Three charges in a plane, odd under reflection: a moment bootstrap for the energy, and which identities to add

Particles 1, 2 and 3 move in the xy plane with masses 1, 1 and 4 and charges −1, −1 and 2, and their centre of mass is at rest. The distances of 1 and 2 from 3 are a and b, and from each other u. Throughout, ∇² stands for Σ∇ᵢ²/mᵢ and ∇f·∇g for Σ∇ᵢf·∇ᵢg/mᵢ, summed over the moving particles. E is the lowest level with orbital angular momentum 0 whose spatial wave function is odd under y → −y. In units with ħ = 1, in which the Coulomb energy of unit charges at unit distance is 1,
  H = −∇²/2 + V, with V = −2/a − 2/b + 1/u.
A large variational calculation gives E ≈ −1.01339 (computed), and the continuum for this symmetry starts at −32/45 (the symmetry rules out s orbitals). The task is to prove a lower bound without a basis set.

Use Hylleraas's coordinates s = a + b, t = a − b and u. Let p = ab, and let c = (a² + b² − u²)/(2ab) be the cosine of the angle at 3. So V = 1/u − 2s/p, and the configurations are |t| ≤ u ≤ s. The Cartesian coordinates x₁, y₁, x₂, y₂ are measured from 3. The lowest state is unique and has no nodes beyond those that its symmetry forces, so it is χ times a function of s, t and u that is even in t, where χ = x₁y₂ − y₁x₂. As ∇²χ = 0, ∇²(χf) = χΔf, where Δf = ∇²f + 2∇χ·∇f/χ. Then
  |∇s|² = 5/2 + c/2, |∇t|² = 5/2 − c/2, |∇u|² = 2, ∇s·∇t = 0, ∇s·∇u = s(1 − c)/u, ∇t·∇u = t(1 + c)/u, Δs = 15s/(4p), Δt = −15t/(4p), Δu = 6/u.

Let ψ be the lowest state, ⟨X⟩ the mean of X with weight |ψ|², and g = ∇ ln(ψ/χ). For any function f, ⟨f(H − E)⟩ = 0, which after integrating by parts reads
  ⟨f|g|²/2 + f(V − E) − Δf/4⟩ = 0.
For any vector field Y, integrating by parts gives
  ⟨Y·g + div Y/2⟩ = 0,
where div includes the weight |χ|², so that div(h∇v) = ∇h·∇v + hΔv. Here Y and ∇f must stay bounded near the charges, have no jumps, and grow at most like a power, so that no boundary term is left. The bootstrap keeps a few of these identities, forgets that they come from a wave function, and allows any probability distribution of the configuration and of g that satisfies them. The bound is the lowest energy of any allowed distribution. An identity that this distribution already satisfies can't improve it alone. One that it violates may not either, if other distributions tie with it. To prove a bound, add the identities with multipliers, so that f and Y become sums, and κ multiplies the virial theorem, ⟨|g|²/2 − V′/2⟩ = 0, where V′ is the derivative of V with respect to a dilation, which multiplies each term by its degree in length. Completing the square in g gives
  ⟨f(V − E) − κV′/2 − Δf/4 + div Y/2 − |Y|²/(2(f + κ))⟩ ≤ 0, provided that f ≥ 0 and f + κ ≥ 0.
So if the function in these brackets is nowhere negative with E₀ in place of E, then (E − E₀)⟨f⟩ ≥ 0, and E ≥ E₀. “Proved” means that this was verified rigorously for all configurations by Bernstein subdivision. Proved bounds are rounded down, and the gaps and their percentages come from the bounds and E as printed. Limits are for ε → 0⁺, and a vanishing probability can still add to a mean that is large there. The distributions are rounded, so they meet even the kept identities only to within about 3% of their terms.

Each round scans a list of 25 simple identities for single additions, taking each f with its matching Y. It also looks for groups, by adding all the identities up to some degree and, if they gain, dropping the least useful in turn. It sets aside additions that gain too little, are numerically doubtful, or would bring more than 8 new identities or 20 in all. Of the rest it keeps the one with the largest estimate of ln(old gap/new gap)/(n + 1), even if another has a better bound. Here n is the number of identities added, and the gap is to the computed E. Any other additions shown are picked afterwards, and only if their bounds are worse and don't nearly tie. The tests on the distributions also come afterwards, and play no part in the choice.

Start with (1) and (2):
  (1) f = 1: ⟨|g|²⟩/2 + ⟨1/u⟩ − 2⟨s/p⟩ − E = 0.
  (2) Y = ∇s: ⟨∇s·g⟩ + 15⟨s/p⟩/8 = 0.
With f = 1 and Y = 1.07∇s, E ≥ −1.72 is proved, which leaves a gap of 0.71 to the computed E.
The allowed distribution with the lowest energy is about this one (computed), which no wave function has:
  probability 1 at s = 2/ε, t = 1/ε, u = 1/ε (both far away, in line on the same side of 3), with g = −1.07∇s
  probability 0.85ε at s = 2 + ε, t = 2, u = 2 (particle 2 at 3, in line on the same side of 3), with g = −1.07∇s

Round 1. Some of the candidate identities, tested on this distribution with E = −1.72:
  (3) The virial theorem, from ⟨[H, G]⟩ = 0 for the generator G of dilations: ⟨|g|²⟩/2 + ⟨1/u⟩/2 − ⟨s/p⟩ = 0.
    Here the left side is 1.72 + 0 − 1.70 ≈ 0.02.
  (4) f = s: ⟨s|g|²⟩/2 + ⟨s/u⟩ − 15⟨s/p⟩/16 − 2⟨s²/p⟩ − E⟨s⟩ = 0.
    Here the left side tends to +∞.
  (5) Y = s∇s: ⟨s∇s·g⟩ + ⟨5 + c⟩/4 + 15⟨s²/p⟩/8 = 0.
    Here the left side tends to −∞.
  (6) f = u: ⟨u|g|²⟩/2 − 3⟨1/u⟩/2 + 1 − 2⟨su/p⟩ − E⟨u⟩ = 0.
    Here the left side tends to +∞.
  (7) Y = u∇s: ⟨u∇s·g⟩ + ⟨s(1 − c)/u⟩/2 + 15⟨su/p⟩/8 = 0.
    Here the left side tends to −∞.
  (8) Y = t∇t: ⟨t∇t·g⟩ + ⟨5 − c⟩/4 − 15⟨t²/p⟩/8 = 0.
    Here the left side is 0 + 1.00 − 8.88 ≈ −7.88.
  (9) Y = u∇u: ⟨u∇u·g⟩ + 4 = 0.
    Here the left side is 0 + 4.00 ≈ 4.00.
Adding identities to those kept so far would give (computed):
  (3): no gain (meaning under about 1% of what is left to gain)
  (4) and (5): no gain
  (6), (7), (8) and (9): E ≥ −1.05
Keep (6), (7), (8) and (9). Leaving one of them out would give, for example (computed):
  (6), (7) and (8) alone: E ≥ −1.12
With f = 1 + 0.6656u and Y = (1.1 + 0.52u)∇s − 0.19t∇t + 0.12u∇u, E ≥ −1.049 is proved, which leaves a gap of 0.036.

Round 2. Some of the candidate identities:
  (10) f = su: ⟨su|g|²⟩/2 + ⟨s(c − 4)/u⟩/2 + ⟨s⟩ − 15⟨su/p⟩/16 − 2⟨s²u/p⟩ − E⟨su⟩ = 0.
  (11) Y = su∇s: ⟨su∇s·g⟩ + ⟨s²(1 − c)/u⟩/2 + ⟨u(5 + c)⟩/4 + 15⟨s²u/p⟩/8 = 0.
  (12) Y = s∇u: ⟨s∇u·g⟩ + ⟨s(7 − c)/u⟩/2 = 0.
  (13) Y = ∇u: ⟨∇u·g⟩ + 3⟨1/u⟩ = 0.
Adding identities to those kept so far would give (computed):
  (3): E ≥ −1.043
  (10) and (11): no gain
  (3), (4), (5) and (12): E ≥ −1.038
  (13): no gain
  (4) and (5): no gain
Keep (3), (4), (5) and (12). Leaving one of them out would give, for example (computed):
  (3), (4) and (5) alone: E ≥ −1.043
  (4), (5) and (12) alone: E ≥ −1.044
With f = 1 + 0.253s + 0.933u, Y = (1.76 + 0.2s + 0.739u)∇s − 0.33t∇t + (0.28u − 0.08s)∇u and κ = 0.8, E ≥ −1.039 is proved, which leaves a gap of 0.026.

Round 3. Some of the candidate identities:
  (14) f = u²: ⟨u²|g|²⟩/2 − 4 + ⟨u⟩ − 2⟨su²/p⟩ − E⟨u²⟩ = 0.
  (15) Y = u²∇s: ⟨u²∇s·g⟩ + ⟨s(1 − c)⟩ + 15⟨su²/p⟩/8 = 0.
  (16) f = s²: ⟨s²|g|²⟩/2 − ⟨5 + c⟩/4 + ⟨s²/u⟩ − 15⟨s²/p⟩/8 − 2⟨s³/p⟩ − E⟨s²⟩ = 0.
  (17) Y = s²∇s: ⟨s²∇s·g⟩ + ⟨s(5 + c)⟩/2 + 15⟨s³/p⟩/8 = 0.
  (18) Y = t²∇s: ⟨t²∇s·g⟩ + 15⟨st²/p⟩/8 = 0.
  (19) Y = t²∇u: ⟨t²∇u·g⟩ + ⟨t²(4 + c)/u⟩ = 0.
  (20) Y = st∇t: ⟨st∇t·g⟩ + ⟨s(5 − c)⟩/4 − 15⟨st²/p⟩/8 = 0.
Adding identities to those kept so far would give (computed):
  (13): no gain
  (14) and (15): no gain
  (16) and (17): no gain
  (10), (11), (13), (14), (18), (19) and (20): E ≥ −1.0232
  (10) and (11): no gain
Keep (10), (11), (13), (14), (18), (19) and (20). Leaving one of them out would give, for example (computed):
  (10), (11), (13), (14), (18) and (19) alone: E ≥ −1.0375
  (10), (13), (14), (18), (19) and (20) alone: E ≥ −1.0316
With f = 1 + 1.033s − 0.371u + 0.38su − 0.108u², Y = (3.038 + 1.1s − 0.52u + 0.27su − 0.047t²)∇s + (−0.29t − 0.07st)∇t + (−0.95 − 0.06s + 0.448u + 0.038t²)∇u and κ = 2.6, E ≥ −1.0236 is proved, which leaves a gap of 0.010.

Round 4. Some of the candidate identities:
  (21) Y = tu∇t: ⟨tu∇t·g⟩ + ⟨t²(1 + c)/u⟩/2 + ⟨u(5 − c)⟩/4 − 15⟨t²u/p⟩/8 = 0.
  (22) f = t²: ⟨t²|g|²⟩/2 + ⟨c − 5⟩/4 + ⟨t²/u⟩ + 15⟨t²/p⟩/8 − 2⟨st²/p⟩ − E⟨t²⟩ = 0.
Adding identities to those kept so far would give (computed):
  (15) and (21): E ≥ −1.0205
  (22): E ≥ −1.0231
  (21): E ≥ −1.0227
  (16) and (17): E ≥ −1.0228
  (15): E ≥ −1.0224
Keep (15) and (21). With f = 1 + 0.942s + 0.3522u + 0.515su − 0.326u², Y = (3.173 + 0.93s + 0.3u + 0.41su − 0.036t² − 0.22u²)∇s + (−0.39t − 0.12st + 0.07tu)∇t + (−0.64 − 0.055s + 0.347u + 0.023t²)∇u and κ = 3, E ≥ −1.0208 is proved, which leaves a gap of 0.0074.
One more round was tried, but did not end in a better proved bound.

With 19 identities, the gap is 1.0% of the first one, and 2.5% of the binding energy.